The total spin of the ground state of a Heisenberg magnet on a graph of seven sites and twelve bonds

Site i has spin sᵢ and spin vector Sᵢ (ħ = 1). How large can the total spin of a ground state be, and how much does a larger spin cost?
  (a) H = 3S₁·S₂ + 3S₁·S₃ + 3S₁·S₄ + 4S₂·S₃ + 4S₂·S₄ + S₂·S₅ + 4S₃·S₄ + S₃·S₆ + S₄·S₇ + S₅·S₆ + S₅·S₇ + S₆·S₇, with all spins 1
  (b) H = 2S₁·S₂ + 2S₁·S₃ + 2S₁·S₄ + 2S₂·S₃ + 2S₂·S₄ + 3S₂·S₅ + 2S₃·S₄ + 3S₃·S₆ + 3S₄·S₇ + 2S₅·S₆ + 2S₅·S₇ + 2S₆·S₇, with all spins 1/2

Bounds are rounded outwards (lower ones down, upper ones up). Percentages come from the rounded numbers as printed.

(a) First take the state with
  S₃ + S₅ (spin 2) and S₂ + S₆ (spin 2) coupled to spin 0, with scalar product −6
  the singlet S₁·S₄ = −2
  S₇ᶻ = 1
In a group of sites at its largest spin p, Sᵢ acts as sᵢ/p times the group's spin, and an inner bond gives sᵢsⱼ. A bond between separate factors of the state gives ⟨Sᵢᶻ⟩⟨Sⱼᶻ⟩. This gives ⟨H⟩ = 3·(−2) + 4·(−3/2) − 3/2 − 3/2 − 3/2 = −33/2 = −16.5.

Over all pairs of a group with total spin S, Σ Sᵢ·Sⱼ = [S(S+1) − Σ sᵢ(sᵢ+1)]/2. Two groups of sites whose spins add up to p and q have, at total spin S, a scalar product of at least [S(S+1) − p(p+1) − q(q+1)]/2. When a block's field μ equals one of its allowed values of S, S(S+1)/2 − μS is least there. A multiplet of spin 3 or more has a member with Σᵢ Sᵢᶻ ≥ 3. On it, write H as the sum of the left sides in
  −S₁ᶻ ≥ −1
  S₂·S₅ − (S₂ + S₅)ᶻ ≥ (2 − 2·2)/2 − 1 = −2
  S₃·S₆ − (S₃ + S₆)ᶻ ≥ −2
  S₄·S₇ − (S₄ + S₇)ᶻ ≥ −2
  3[S₁·S₂ + S₁·S₃ + S₁·S₄ + S₂·S₃ + S₂·S₄ + S₃·S₄ − (S₁ + S₂ + S₃ + S₄)ᶻ] ≥ 3[(2 − 4·2)/2 − 1] = −12
  S₂·S₃ + S₂·S₄ + S₃·S₄ ≥ (0 − 3·2)/2 = −3
  S₅·S₆ + S₅·S₇ + S₆·S₇ − 3(S₅ + S₆ + S₇)ᶻ ≥ (12 − 3·2)/2 − 9 = −6
  4Σᵢ Sᵢᶻ ≥ 12
The shared terms add up: −1 − 3 + 4 = 0 for S₁ᶻ, S₂ᶻ, S₃ᶻ, S₄ᶻ; −1 − 1·3 + 4 = 0 for S₅ᶻ, S₆ᶻ, S₇ᶻ; 3 + 1 = 4 for S₂·S₃, S₂·S₄, S₃·S₄. So its energy is at least −16.

Every ground state therefore has spin at most 2, and reaching spin 3 costs at least −16 + 33/2 = 1/2 = 0.5. Numerically (uncertified) the two energies are −18.296 and −13.212, so that is 9.8% of the true cost.

(b) First take 2a + b + c + d, where a = (2,5)(3,6)(4,7), b = (2,3)(4,7)(5,6), c = (2,4)(3,6)(5,7), d = (2,5)(3,4)(6,7) are products of singlets (↑↓ − ↓↑)/√2, with the free spin up. Between two of them, Sᵢ·Sⱼ is −3/4 or 3/4 times the overlap if their bonds link i to j in an odd or even number of steps, and otherwise 0. So
  ⟨a|H|a⟩ = (3/4)(−3 − 3 − 3) = −27/4
  ⟨a|b⟩ = 1/2, ⟨a|H|b⟩ = (3/8)(−2 − 3 − 3 − 3 − 2) = −39/8
  ⟨a|c⟩ = 1/2, ⟨a|H|c⟩ = (3/8)(−2 − 3 − 3 − 3 − 2) = −39/8
  ⟨a|d⟩ = 1/2, ⟨a|H|d⟩ = (3/8)(−3 − 2 − 3 − 3 − 2) = −39/8
  ⟨b|H|b⟩ = (3/4)(−2 − 3 − 2) = −21/4
  ⟨b|c⟩ = 1/4, ⟨b|H|c⟩ = (3/16)(−2 − 2 − 3 + 2 − 3 − 3 − 2 − 2 + 2) = −39/16
  ⟨b|d⟩ = 1/4, ⟨b|H|d⟩ = (3/16)(−2 + 2 − 3 − 2 − 3 − 3 − 2 + 2 − 2) = −39/16
  ⟨c|H|c⟩ = (3/4)(−2 − 3 − 2) = −21/4
  ⟨c|d⟩ = 1/4, ⟨c|H|d⟩ = (3/16)(2 − 2 − 3 − 2 − 3 − 3 + 2 − 2 − 2) = −39/16
  ⟨d|H|d⟩ = (3/4)(−3 − 2 − 2) = −21/4
and ⟨H⟩ = [4·(−27/4) + 4·(−39/8) + 4·(−39/8) + 4·(−39/8) − 21/4 + 2·(−39/16) + 2·(−39/16) − 21/4 + 2·(−39/16) − 21/4]/[4 + 4·(1/2) + 4·(1/2) + 4·(1/2) + 1 + 2·(1/4) + 2·(1/4) + 1 + 2·(1/4) + 1] = −927/116 ≤ −7.9913.

A multiplet of spin 3/2 or more has a member with Σᵢ Sᵢᶻ ≥ 3/2. On it, write H as the sum of the left sides in
  3(−S₁ᶻ) ≥ −3/2
  3[S₂·S₅ − (S₂ + S₅)ᶻ] ≥ 3[(2 − 2·(3/4))/2 − 1] = −9/4
  3[S₃·S₆ − (S₃ + S₆)ᶻ] ≥ −9/4
  3[S₄·S₇ − (S₄ + S₇)ᶻ] ≥ −9/4
  2[S₁·S₂ + S₁·S₃ + S₁·S₄ + S₂·S₃ + S₂·S₄ + S₃·S₄ − (S₁ + S₂ + S₃ + S₄)ᶻ] ≥ 2[(2 − 4·(3/4))/2 − 1] = −3
  (2/3)[S₅·S₆ + S₅·S₇ + S₆·S₇] ≥ (2/3)(3/4 − 3·(3/4))/2 = −1/2
  (4/3)[S₅·S₆ + S₅·S₇ + S₆·S₇ − (3/2)(S₅ + S₆ + S₇)ᶻ] ≥ (4/3)[(15/4 − 3·(3/4))/2 − 9/4] = −2
  5Σᵢ Sᵢᶻ ≥ 15/2
Here −3 − 2 + 5 = 0 for S₁ᶻ, S₂ᶻ, S₃ᶻ, S₄ᶻ; −3 − (4/3)·(3/2) + 5 = 0 for S₅ᶻ, S₆ᶻ, S₇ᶻ; 2/3 + 4/3 = 2 for S₅·S₆, S₅·S₇, S₆·S₇. So its energy is at least −25/4 = −6.25.

Every ground state therefore has spin 1/2, and reaching spin 3/2 costs at least −25/4 + 927/116 = 101/58 ≥ 1.7413. Numerically the two energies are −8.285 and −4.834, so that is 50% of the true cost.